Ground-state bootstrap of a loop of four Josephson junctions

Superconducting islands 1, 2 and 3 and the ground, 0, are joined by the junctions 1–0, 1–2 (area 0.75), 2–3 (area 0.5) and 3–0. A junction of the default area, 1, has capacitance C and Josephson energy 2, in units of e²/2C. A further capacitance 2C joins 1–3. H = 4nᵀc⁻¹n + V, where c is the capacitance matrix in units of C, nⱼ = −i ∂/∂φⱼ counts Cooper pairs, with no cut-off, and
  V = −2 cos φ₁ − 2 cos φ₃ − 1.5 cos(φ₁ − φ₂) − cos(φ₂ − φ₃).
Bound the ground energy E₀ on both sides.

Bounds, including derived ones, are rounded outwards (lower ones down, upper ones up). Gaps and growth factors come from the printed numbers.

Here c = [3.75, −0.75, −2; −0.75, 1.25, −0.5; −2, −0.5, 3.5], so the charging energy is (33n₁² + 58n₁n₂ + 46n₁n₃ + 73n₂² + 54n₂n₃ + 33n₃²)/14. The ground state is invariant under (φ₁, φ₂, φ₃) → (−φ₁, −φ₂, −φ₃). For an angle θ, write i[H, θ] = 2κm with [θ, m] = i, and V′ = i[m, V]. The stationarity of m sin tθ is the recursion 2κt⟨m cos tθ m⟩ = ⟨V′ sin tθ⟩ − ½κt³⟨cos tθ⟩. For instance, at t = 1:
  θ = φ₁: κ = 33/14, m = (33n₁ + 29n₂ + 23n₃)/33, V′ = (66 sin φ₁ + 46 sin φ₃ + 6 sin(φ₁ − φ₂) + 6 sin(φ₂ − φ₃))/33
    ⟨m cos θ m⟩ = (924 − 1089⟨cos φ₁⟩ + 84⟨cos φ₂⟩ − 924⟨cos 2φ₁⟩ − 644⟨cos(φ₁ + φ₃)⟩ + 644⟨cos(φ₁ − φ₃)⟩ − 84⟨cos(2φ₁ − φ₂)⟩ − 84⟨cos(φ₁ + φ₂ − φ₃)⟩ + 84⟨cos(φ₁ − φ₂ + φ₃)⟩)/4356
  θ = φ₁ − φ₂: κ = 24/7, m = (n₁ − 11n₂ − n₃)/12, V′ = (sin φ₁ − sin φ₃ + 9 sin(φ₁ − φ₂) − 5 sin(φ₂ − φ₃))/6
    ⟨m cos θ m⟩ = (63 + 7⟨cos φ₂⟩ + 35⟨cos(φ₁ − φ₃)⟩ − 144⟨cos(φ₁ − φ₂)⟩ − 7⟨cos(2φ₁ − φ₂)⟩ + 7⟨cos(φ₁ − φ₂ + φ₃)⟩ − 7⟨cos(φ₁ − φ₂ − φ₃)⟩ − 63⟨cos(2φ₁ − 2φ₂)⟩ − 35⟨cos(φ₁ − 2φ₂ + φ₃)⟩)/576

For a real periodic F, H is the local energy ε = (H exp F)/exp F plus a positive form in the operators ∂ⱼ − ∂ⱼF. Take
  F = 0.4 cos φ₁ + 0.4 cos φ₃ + 0.3 cos(φ₁ − φ₂) + 0.2 cos(φ₂ − φ₃)
  ∂₁F = −0.4 sin φ₁ − 0.3 sin(φ₁ − φ₂)
  ∂₂F = 0.3 sin(φ₁ − φ₂) − 0.2 sin(φ₂ − φ₃)
  ∂₃F = −0.4 sin φ₃ + 0.2 sin(φ₂ − φ₃)
  ε = (−212 − 370 cos φ₁ − 24 cos φ₂ − 370 cos φ₃ + 66 cos 2φ₁ + 92 cos(φ₁ + φ₃) − 152 cos(φ₁ − φ₃) − 165 cos(φ₁ − φ₂) − 90 cos(φ₂ − φ₃) + 66 cos 2φ₃ + 12 cos(2φ₁ − φ₂) + 12 cos(φ₁ + φ₂ − φ₃) − 24 cos(φ₁ − φ₂ + φ₃) + 12 cos(φ₁ − φ₂ − φ₃) + 12 cos(φ₂ − 2φ₃) + 54 cos(2φ₁ − 2φ₂) + 60 cos(φ₁ − 2φ₂ + φ₃) + 26 cos(2φ₂ − 2φ₃))/350
A sum of squares proves ε ≥ −3.12, so E₀ ≥ −3.12. With more harmonics,
  F = 0.52 cos φ₁ + 0.52 cos φ₃ − 0.04 cos(φ₁ + φ₃) + 0.18 cos(φ₁ − φ₃) + 0.3 cos(φ₁ − φ₂) + 0.2 cos(φ₂ − φ₃)
  ε = (−15671 − 13264 cos φ₁ − 1560 cos φ₂ − 13264 cos φ₃ + 5577 cos 2φ₁ + 2174 cos(φ₁ + φ₃) − 6274 cos(φ₁ − φ₃) − 8790 cos(φ₁ − φ₂) − 5040 cos(φ₂ − φ₃) + 5577 cos 2φ₃ − 1456 cos(2φ₁ + φ₃) + 1170 cos(2φ₁ − φ₃) + 780 cos(2φ₁ − φ₂) + 780 cos(φ₁ + φ₂ − φ₃) − 1456 cos(φ₁ + 2φ₃) + 1170 cos(φ₁ − 2φ₃) − 1560 cos(φ₁ − φ₂ + φ₃) + 780 cos(φ₁ − φ₂ − φ₃) + 780 cos(φ₂ − 2φ₃) + 112 cos(2φ₁ + 2φ₃) + 405 cos(2φ₁ − 2φ₃) + 540 cos(2φ₁ − φ₂ − φ₃) + 2700 cos(2φ₁ − 2φ₂) + 540 cos(φ₁ + φ₂ − 2φ₃) + 3000 cos(φ₁ − 2φ₂ + φ₃) + 1300 cos(2φ₂ − 2φ₃))/17500
Now ε ≥ −2.72, so E₀ ≥ −2.72.

At level L, an operator O combines products of up to L of V's exponentials, and of up to L − 1 with one nⱼ. Every state has ⟨O†O⟩ ≥ 0, and the ground state is stationary and has ⟨O†[H, O]⟩ ≥ 0 too. The least and greatest ⟨H⟩ that they allow bound E₀, by exactly checked semidefinite duals. The gap is from the lower bound to the best trial energy, relative to the energy gained from V, −E₀ ≈ 2.12.

L | operators | lower, from ⟨O†O⟩ alone | lower | upper | gap | seconds
1 | 12 | −2.80 | −2.55 | none | 0.20 | 0.06
2 | 62 | −2.197 | −2.144 | 0.29 | 0.011 | 5

Trial states give E₀ ≤ −1.56 (a product state) and E₀ ≤ −2.121 (all |nⱼ| ≤ 9). With constraints left out at level 2:

restriction | lower | distance from the best trial energy grows by
only multiples of one term's angle | −2.167 | ×2.0
⟨O†[H, O]⟩ ≥ 0 only at level 1, stationarity kept | −2.191 | ×3.0
no product of two exponentials | −2.24 | ×5.2
no new operator uses φ₂ − φ₃ | −2.171 | ×2.2
no new operator uses φ₃ | −2.201 | ×3.5

The constraints bound other means too. The last two columns are uncertified.

mean of | certified at level 2, with ⟨H⟩ ≤ the trial energy | an optimum of ⟨O†O⟩ ≥ 0 at level 1 | product state
cos φ₁ | [0.618, 0.669] | 0.66 | 0.62
cos(φ₁ − φ₂) | [0.441, 0.534] | 0.57 | 0.17
cos(φ₂ − φ₃) | [0.396, 0.485] | 0.54 | 0.17
cos φ₃ | [0.618, 0.669] | 0.66 | 0.60
n₁² | [0.375, 0.463] | 0.31 | 0.24
n₁n₂ | [−0.124, −0.078] | −0.080 | 0 within 10⁻⁴
n₃² | [0.338, 0.425] | 0.28 | 0.23

O = −sin φ₁ + sin φ₃ − 0.3 sin(φ₁ − φ₂) − 0.3 sin(φ₂ − φ₃) has zero mean, ⟨O[H, O]⟩ ≤ 1.812 and ⟨O²⟩ ≥ 0.628, so E₁ − E₀ ≤ 2.886 (diagonalization gives 1.694). With a flux phase of π on junction 2–3 instead, level 2 and a trial state put E₀ in [−1.691, −1.676], higher by at least 0.43. The harmonic approximation min V + ½Σω, with min V ≈ −6.5 and ω ≈ 2.14, 4, 4, gives −1.43, which is provably too high.